Checking a proposed bound for the Majorana–Hubbard model on a graph of six sites and eight bonds

The γᵢ are Hermitian, with γᵢγⱼ + γⱼγᵢ = 2δᵢⱼ, and act on 8 states, of both fermion parities. A string is a Hermitian product such as iγ₁γ₂, and squares to 1. A bound on the lowest eigenvalue E₀ is claimed by adding the numbered lines. Is the proof sound, and is the claim true?
  (a) H = −iγ₁γ₂ − 2iγ₁γ₃ − iγ₂γ₃ + 3iγ₂γ₄ + 3iγ₃γ₄ + 3iγ₄γ₅ + 3iγ₄γ₆ − 2iγ₅γ₆ + γ₁γ₂γ₄γ₅
    (1) −iγ₁γ₂ + 3iγ₄γ₅ + γ₁γ₂γ₄γ₅ ≥ −3, as the strings commute, and their product keeps the three terms from all being negative
    (2) −2iγ₁γ₃ ≥ −2
    (3) −iγ₂γ₃ + 3iγ₂γ₄ + 3iγ₃γ₄ + 3iγ₄γ₆ ≥ −2√7, as these anticommute
    (4) −2iγ₅γ₆ ≥ −2
    Claim: E₀ ≥ −7 − 2√7
  (b) H = 3iγ₁γ₂ − iγ₁γ₃ + 3iγ₂γ₃ + iγ₂γ₄ + iγ₃γ₄ − iγ₄γ₅ − iγ₄γ₆ − iγ₅γ₆ − 2γ₁γ₂γ₄γ₆ − 2γ₁γ₃γ₄γ₅ + γ₂γ₃γ₄γ₆
    (1) −iγ₁γ₃ − iγ₄γ₅ − 2γ₁γ₃γ₄γ₅ ≥ −2, as one term is frustrated
    (2) 3iγ₂γ₃ − iγ₄γ₆ + γ₂γ₃γ₄γ₆ ≥ −3, as one term is frustrated
    (3) iγ₂γ₄ ≥ −1
    (4) iγ₃γ₄ ≥ −1
    (5) −2γ₁γ₂γ₄γ₆ − iγ₅γ₆ ≥ −√5, as these anticommute
    Claim: E₀ ≥ −7 − √5

Proved bounds are rounded outwards (lower ones down, upper ones up). Percentages come from the rounded numbers as printed.

(a) Line by line:
(1) (−iγ₁γ₂)(iγ₄γ₅) = γ₁γ₂γ₄γ₅, so when the first two terms are negative the third is positive. The cheapest term to give up leaves −3.
(2) (−2iγ₁γ₃)² = 4, so the minimum is −2.
(3) iγ₂γ₃ and iγ₄γ₆ commute, and leave the cross term 2(−iγ₂γ₃)(3iγ₄γ₆) = 6γ₂γ₃γ₄γ₆. The square is 28 + 6γ₂γ₃γ₄γ₆, so the minimum is −√34, not −2√7.
(4) (−2iγ₅γ₆)² = 4, so the minimum is −2.
The left sides add up to H. With line (3) corrected, the argument proves only E₀ ≥ −3 − 2 − √34 − 2 = −7 − √34 ≥ −12.8310, against the claimed −7 − 2√7 ≈ −12.2915.

For an upper bound, start from the uniform mixture with iγ₁γ₃ = 1, iγ₄γ₆ = −1. With c = cos θ and s = sin θ, U = exp(iθG/2) has U†PU = cP + i·sPG if P anticommutes with G. Apply U in turn for
  G = iγ₂γ₆, c₁ = 21/29, s₁ = 20/29
  G = iγ₅γ₆, c₂ = 21/29, s₂ = −20/29
  G = iγ₁γ₄, c₃ = 24/25, s₃ = 7/25
  G = iγ₁γ₂, c₄ = 24/25, s₄ = 7/25
Only products of the fixed strings have nonzero means in the starting state, so ⟨iγ₁γ₂⟩ = −s₁s₃ = −28/145, ⟨iγ₁γ₃⟩ = c₃c₄ = 576/625, ⟨iγ₂γ₃⟩ = c₃s₄ = 168/625, ⟨iγ₂γ₄⟩ = −s₁c₃c₄ = −2304/3625, ⟨iγ₃γ₄⟩ = −s₃ = −7/25, ⟨iγ₄γ₅⟩ = c₁s₂c₃ = −2016/4205, ⟨iγ₄γ₆⟩ = −c₁c₂c₃ = −10584/21025, ⟨iγ₅γ₆⟩ = ⟨γ₁γ₂γ₄γ₅⟩ = 0. This gives ⟨H⟩ = 28/145 − 2·(576/625) − 168/625 + 3·(−2304/3625) + 3·(−7/25) + 3·(−2016/4205) + 3·(−10584/21025) ≤ −7.6141. That does not contradict the claim.

On any set of mutually anticommuting strings P, Σ⟨P⟩² ≤ 1, because the operator Σ⟨P⟩P has the mean Σ⟨P⟩² and squares to that same number. These inequalities can be added with weights. The weighted sets
  2 × {iγ₁γ₂, iγ₁γ₃, iγ₂γ₃}
  2 × {iγ₁γ₃, iγ₂γ₃, iγ₃γ₄, γ₁γ₂γ₄γ₅}
  6 × {iγ₂γ₄, iγ₃γ₄, iγ₄γ₅, iγ₄γ₆}
  2 × {iγ₄γ₅, iγ₄γ₆, iγ₅γ₆}
  1 × {iγ₄γ₆, iγ₅γ₆, γ₁γ₂γ₄γ₅}
add up to 2⟨iγ₁γ₂⟩² + 4⟨iγ₁γ₃⟩² + 4⟨iγ₂γ₃⟩² + 6⟨iγ₂γ₄⟩² + 8⟨iγ₃γ₄⟩² + 8⟨iγ₄γ₅⟩² + 9⟨iγ₄γ₆⟩² + 3⟨iγ₅γ₆⟩² + 3⟨γ₁γ₂γ₄γ₅⟩² ≤ 13. By Cauchy–Schwarz, with each squared coupling divided by its coefficient in that sum,
  ⟨H⟩² ≤ 13·(1/2 + 4/4 + 1/4 + 9/6 + 9/8 + 9/8 + 9/9 + 4/3 + 1/3) = 637/6,
so E₀ ≥ −7√78/6 ≥ −10.3038. The claim is true, though its proof was not sound.

Hence −10.3038 ≤ E₀ ≤ −7.6141, a gap of 35% of the trial energy's depth below the spectrum's mean (at 0). Numerically (uncertified) E₀ ≈ −9.0492, so the upper bound has 53% of the slack.

(b) Line by line:
(1) (−iγ₁γ₃)(−iγ₄γ₅) = −γ₁γ₃γ₄γ₅, so when the first two terms are negative the third is positive. The cheapest term to give up leaves −2.
(2) (iγ₂γ₃)(−iγ₄γ₆) = γ₂γ₃γ₄γ₆, so when the first two terms are negative the third is positive. The cheapest term to give up leaves −3.
(3) (iγ₂γ₄)² = 1, so the minimum is −1.
(4) (iγ₃γ₄)² = 1, so the minimum is −1.
(5) (−2γ₁γ₂γ₄γ₆ − iγ₅γ₆)² = 5, so the minimum is −√5.
The left sides add up to H − (3iγ₁γ₂), not to H. With the missing term bounded by its size, the argument proves only E₀ ≥ −2 − 3 − 1 − 1 − √5 − 3 = −10 − √5 ≥ −12.2361, against the claimed −7 − √5 ≈ −9.2361.

For an upper bound, start from the state with iγ₁γ₂ = iγ₃γ₄ = −1, iγ₅γ₆ = 1. Apply U in turn for
  G = iγ₄γ₅, c₁ = 3/5, s₁ = −4/5
  G = γ₁γ₃γ₄γ₆, c₂ = 15/17, s₂ = 8/17
  G = iγ₂γ₃, c₃ = 24/25, s₃ = −7/25
Then ⟨iγ₁γ₂⟩ = −c₂c₃ = −72/85, ⟨iγ₁γ₃⟩ = −c₂s₃ = 21/85, ⟨iγ₂γ₃⟩ = s₁s₂ = −32/85, ⟨iγ₂γ₄⟩ = c₁s₃ = −21/125, ⟨iγ₃γ₄⟩ = −c₁c₃ = −72/125, ⟨iγ₄γ₅⟩ = 0, ⟨iγ₄γ₆⟩ = −s₁ = 4/5, ⟨iγ₅γ₆⟩ = c₁c₂ = 9/17, ⟨γ₁γ₂γ₄γ₆⟩ = −s₁c₂c₃ = 288/425, ⟨γ₁γ₃γ₄γ₅⟩ = c₁s₂c₃ = 576/2125, ⟨γ₂γ₃γ₄γ₆⟩ = s₂ = 8/17. This gives ⟨H⟩ = 3·(−72/85) − 21/85 + 3·(−32/85) − 21/125 − 72/125 − 4/5 − 9/17 − 2·(288/425) − 2·(576/2125) + 8/17 ≤ −7.4178. That does not contradict the claim.

The weighted sets
  7 × {iγ₁γ₂, iγ₂γ₃, iγ₂γ₄, γ₁γ₃γ₄γ₅}
  1 × {iγ₂γ₄, iγ₃γ₄, iγ₄γ₅, iγ₄γ₆}
  3 × {iγ₁γ₃, iγ₂γ₃, iγ₃γ₄, γ₁γ₂γ₄γ₆}
  3 × {iγ₄γ₅, iγ₅γ₆, γ₁γ₂γ₄γ₆, γ₂γ₃γ₄γ₆}
  1 × {iγ₄γ₆, iγ₅γ₆, γ₁γ₃γ₄γ₅}
add up to 7⟨iγ₁γ₂⟩² + 3⟨iγ₁γ₃⟩² + 10⟨iγ₂γ₃⟩² + 8⟨iγ₂γ₄⟩² + 4⟨iγ₃γ₄⟩² + 4⟨iγ₄γ₅⟩² + 2⟨iγ₄γ₆⟩² + 4⟨iγ₅γ₆⟩² + 6⟨γ₁γ₂γ₄γ₆⟩² + 8⟨γ₁γ₃γ₄γ₅⟩² + 3⟨γ₂γ₃γ₄γ₆⟩² ≤ 15. By Cauchy–Schwarz,
  ⟨H⟩² ≤ 15·(9/7 + 1/3 + 9/10 + 1/8 + 1/4 + 1/4 + 1/2 + 1/4 + 4/6 + 4/8 + 1/3) = 4531/56,
so E₀ ≥ −8.9951. The claim is true, though its proof was not sound.

Hence −8.9951 ≤ E₀ ≤ −7.4178, a gap of 21% of the trial energy's depth below the spectrum's mean (at 0). Numerically E₀ ≈ −7.4812, so the lower bound has 96% of the slack.